13 strictly correlated electrons in a three-dimensional harmonic dot

In continuous three-dimensional space, 13 electrons have the angle-averaged density ρ of oscillator orbitals of unit length. By radial nodes and angular momentum, the occupations are 2 in (0, 0), 6 in (0, 1), 2 in (1, 0) and 3 in (0, 2). Pairs at distance d repel with w = 1/d. V is the least mean repulsion of any plan, a joint distribution of the 13 positions with density ρ.

Bounds on V and on integrals are rounded outwards (lower ones down, upper ones up), and percentages come from the printed numbers unless stated otherwise. The tangent's constant term is rounded down.

For a closed-form bound, project each position stereographically to a unit vector X in four dimensions, with r = 1.4 on the equator. Then 1/d = cc′/|X − X′| for c² = 2.8/(1.96 + r²). By its tangent in |X − X′|² near 1.45², 1/|X − X′| is at least 0.7064 + 0.328 X·X′. The pair sums are squares of Σc and ΣcX less self-terms, and a mean square is at least the squared mean. With ∫ρc ≥ 10.63, ∫ρc² ≤ 9.034 and |∫ρcX| ≥ 0.47, this gives V ≥ ½[0.7064(10.63² − 9.034) + 0.328(0.47² − 9.034)] ≥ 35.2.

Upper bounds. The mean number N(r) within r is 1, 2, … at r = 0.698, 0.918, 1.09, 1.23, 1.36, 1.48, 1.60, 1.72, 1.84, 1.98, 2.15, 2.40. Cut ρ into 2600 thin shells of equal weight, deal them into 200 equally likely configurations, optimize each one's angles and rotate it at random. Placing electrons at N(r) = t, 1 + t, 2 + t, … for 0 < t < 1 gives V ≤ 37.711, the zigzag t, 2 − t, 2 + t, 4 − t, 4 + t, … gives 37.657, and annealing the deal gives 37.646 (10 s).

Lower bounds. Suppose w ≥ g = u(r) + u(r′) + Σ_{l≤L} K_l(r, r′) P_l(cos θ) at all radii and mutual angles θ, where each kernel K_l is positive semidefinite. Summed over all pairs and self-pairs, its term is a sum of squared multipole moments, which average at least those of ρ (zero for l > 0). So V ≥ 12∫ρu + ½∬ρρK₀ − ½Σ∫ρK_l(r, r). A semidefinite program finds g in 20 radial splines, and interval arithmetic checks it everywhere, lowering it slightly where needed. Gaps to the best plan are relative to its repulsion:
L | unknowns | V ≥ | gap | time | g at r = r′ = 1.5
0 | 210 | 27.215 | 28% | 5 s | 0.333
1 | 420 | 35.414 | 5.9% | 10 s | 0.470 + 0.206 cos θ
2 | 630 | 36.991 | 1.7% | 10 s | 0.513 + 0.270 cos θ + 0.091 P₂
3 | 840 | 37.557 | 0.24% | 13 s | 0.541 + 0.322 cos θ + 0.151 P₂ + 0.051 P₃
4 | 1050 | 37.604 | 0.11% | 20 s | 0.551 + 0.341 cos θ + 0.177 P₂ + 0.071 P₃ + 0.017 P₄
6 | 1470 | no gain | 0.11% | 23 s | 0.551 + 0.341 cos θ + 0.178 P₂ + 0.071 P₃ + 0.017 P₄
Terms of g under 0.0005 in size are left out.

So 37.604 ≤ V ≤ 37.646. What follows is uncertified. In the best plan, multipole fluctuations account for 6% of the unrounded gap (l = 1), 6% (l = 2), 4% (l = 3) and 10% (l = 4). The rest is any other l, w − g on the plan's pairs, and discretization.

The bound's derivative approximates the Kantorovich potential v = δV/δρ; a trap −v would balance the repulsion. The last three columns are averages over the best plan, for an electron at r and for the count within r:
r | N(r) | ρ | v − v(2.8) | r² × outward force | distance to nearest neighbour | count's variance
0.39 | 0.20 | 0.78 | 4.30 | 0.16 | 1.2 | 0.2
0.58 | 0.61 | 0.67 | 4.06 | 0.48 | 1.2 | 0.2
0.9 | 1.90 | 0.51 | 3.52 | 1.57 | 1.2 | 0.4
1.1 | 3.09 | 0.44 | 3.11 | 2.56 | 1.3 | 0.3
1.3 | 4.53 | 0.37 | 2.67 | 3.69 | 1.4 | 0.6
1.5 | 6.17 | 0.30 | 2.24 | 4.84 | 1.4 | 0.2
1.6 | 7.02 | 0.26 | 2.02 | 5.40 | 1.5 | 0.3
1.8 | 8.67 | 0.19 | 1.61 | 6.47 | 1.5 | 0.6
2 | 10.11 | 0.13 | 1.23 | 7.41 | 1.5 | 0.2
2.2 | 11.23 | 0.078 | 0.873 | 8.21 | 1.7 | 0.4
2.5 | 12.29 | 0.031 | 0.403 | 9.10 | 1.9 | 0.3
2.8 | 12.77 | 0.0096 | 0 | 9.73 | 2.1 | 0.2

How closely the rounded series for g follow w at r = r′ = 1.5 (rounded and not yet lowered, they can slightly exceed it):
θ | w | L = 1 | L = 2 | L = 4 | L = 6
15° | 2.554 | 0.669 | 0.856 | 1.108 | 1.109
30° | 1.288 | 0.648 | 0.804 | 0.980 | 0.981
45° | 0.871 | 0.616 | 0.727 | 0.817 | 0.817
60° | 0.667 | 0.573 | 0.637 | 0.663 | 0.663
75° | 0.548 | 0.523 | 0.547 | 0.546 | 0.546
90° | 0.471 | 0.470 | 0.468 | 0.469 | 0.468
105° | 0.420 | 0.417 | 0.407 | 0.419 | 0.419
120° | 0.385 | 0.367 | 0.367 | 0.385 | 0.384
150° | 0.345 | 0.292 | 0.336 | 0.344 | 0.344
180° | 0.333 | 0.264 | 0.334 | 0.333 | 0.334

Each program's dual is a relaxed pair distribution. In any plan 13 + 2⟨Σ_{i<j} P_l(cos θ)⟩ is a mean square, but these distributions need to keep it nonnegative only for l ≤ L:
l | L = 1 | L = 2 | L = 4 | L = 6 | plan
1 | 0.3 | 0.03 | 0.02 | 0.02 | 0.02
2 | −61 | 1.5 | 1.2 | 1.3 | 1.1
3 | 31 | −51 | 2.2 | 2.4 | 3.0
4 | 63 | 70 | 1.2 | 1.1 | 0.7
5 | −7 | 2.2 | 18 | 18 | 24
6 | −22 | 43 | 38 | 39 | 26